Landau levels with both Rashba and Dresselhaus coupling

An electron in the continuum plane has H = ½π² + 0.4(σ_xπ_y − σ_yπ_x) + ½(σ_xπ_x − σ_yπ_y), with π = p + (−y, x) for a field B = 2, Pauli matrices σ and ħ = m = e = 1. With n the Landau index, the parity (−1)ⁿσ_z is conserved. Enclose E, the lowest Landau level of parity −1.

Bounds, including intermediate ones, are rounded outwards (lower ones down, upper ones up). Relative gaps and percentages come from the printed numbers.

The state (n, σ_z) has energy 2(n + ½). The Rashba term joins (n, ↑) to (n + 1, ↓), with the squared element 2·2·0.4²(n + 1) = 0.64(n + 1). The Dresselhaus term joins (n, ↓) to (n + 1, ↑), with (n + 1). The sector is a chain with energies aᵢ and bonds bᵢ from i to i + 1:
i | n, spin | aᵢ | bᵢ²
0 | 0, ↓ | 1 | 1
1 | 1, ↑ | 3 | 1.28
2 | 2, ↓ | 5 | 3
3 | 3, ↑ | 7 | 2.56
4 | 4, ↓ | 9 | 5
5 | 5, ↑ | 11 | 3.84
6 | 6, ↓ | 13 | 7
7 | 7, ↑ | 15 | 5.12

Completing the square on the lowering operator leaves 1 − 0.32 = 0.68 for ↑ and 1 − 0.5 = 0.5 for ↓, so H ≥ 0.5.

Cutting the chain gives upper bounds. For lower bounds, Cauchy–Schwarz trades each bond b of the tail for shifts −w and −b²/w of its two sites. If the tail then stays above ε, there are at most as many levels below ε as negative pivots dᵢ = aᵢ − ε − bᵢ²/dᵢ₊₁.

Keep 3 sites, with w alternating between 0.5 and 0.33 from b₂ on. Site 3 becomes 7 − 0.33 − 3/0.5 ≥ 0.6700, and site 4 becomes 9 − 0.5 − 2.56/0.33 ≥ 0.7424. Every two sites these rise by 0 and 0.12. At ε = 0.5335:
  d₂ = 4.4665 − 0.5 ≈ 3.9665
  d₁ = 2.4665 − 1.28/3.9665 ≈ 2.143797
  d₀ = 0.4665 − 1/2.143797 ≈ 0.000038
With no negative pivots, E ≥ 0.5335. The plain cut at ε = 0.5399 has
  d₂ = 4.4601
  d₁ = 2.4601 − 1.28/4.4601 ≈ 2.17311
  d₀ = 0.4601 − 1/2.17311 ≈ −0.000070
With one negative pivot, E ≤ 0.5399.

Keep 6 sites, with w alternating between 0.33 and 0.5 from b₅ on. Site 6 becomes 13 − 0.5 − 3.84/0.33 ≥ 0.86363636, and site 7 becomes 15 − 0.33 − 7/0.5 ≥ 0.67000000. Every two sites these rise by 0.12 and 0. At ε = 0.53369955:
  d₅ = 10.46630045 − 0.33 ≈ 10.1363
  d₄ = 8.46630045 − 5/10.1363 ≈ 7.9730238
  d₃ = 6.46630045 − 2.56/7.9730238 ≈ 6.14521775
  d₂ = 4.46630045 − 3/6.14521775 ≈ 3.978115959
  d₁ = 2.46630045 − 1.28/3.978115959 ≈ 2.1445400958
  d₀ = 0.46630045 − 1/2.1445400958 ≈ 0.0000000055
With no negative pivots, E ≥ 0.53369955. The plain cut at ε = 0.53370027 has
  d₅ = 10.46629973
  d₄ = 8.46629973 − 5/10.46629973 ≈ 7.98857598
  d₃ = 6.46629973 − 2.56/7.98857598 ≈ 6.145842116
  d₂ = 4.46629973 − 3/6.145842116 ≈ 3.978164834
  d₁ = 2.46629973 − 1.28/3.978164834 ≈ 2.144543329
  d₀ = 0.46629973 − 1/2.144543329 ≈ −0.000000012
With one negative pivot, E ≤ 0.53370027.

In exact arithmetic, with gaps relative to the cyclotron energy 2:
sites | first w | lower | upper | relative gap | seconds
1 | 0.5 | 0.49 | 1.01 | 0.26 | 0.03
2 | 0.33 | 0.532 | 0.586 | 0.027 | 0.04
3 | 0.5 | 0.5335 | 0.5399 | 0.0032 | 0.04
4 | 0.33 | 0.53368 | 0.53405 | 1.9e-4 | 0.04
5 | 0.5 | 0.533699 | 0.533721 | 1.1e-5 | 0.03
6 | 0.33 | 0.53369955 | 0.53370027 | 3.6e-7 | 0.03
8 | 0.33 | 0.53369957483 | 0.53369957551 | 3.4e-10 | 0.04

The eigenstate's weights on sites 0 to 5 are about 0.8087, 0.1759, 0.0142, 0.0011, 4.5e-5 and 2.2e-6 (uncertified). They give ⟨σ_z⟩ ≈ −0.646. Second-order perturbation theory from site 0 gives 1 − 1/2 ≈ 0.5000, which is below the best lower bound by 1.7% of 2.

The first three levels of each parity:
parity | level | lower | upper
+1 | 1 | 0.65376 | 0.65377
+1 | 2 | 2.46050 | 2.46051
+1 | 3 | 4.71184 | 4.71185
−1 | 1 | 0.53369 | 0.53370
−1 | 2 | 2.72283 | 2.72284
−1 | 3 | 4.46392 | 4.46393
The ground level has parity −1, and the first gap lies between 0.12006 and 0.12008.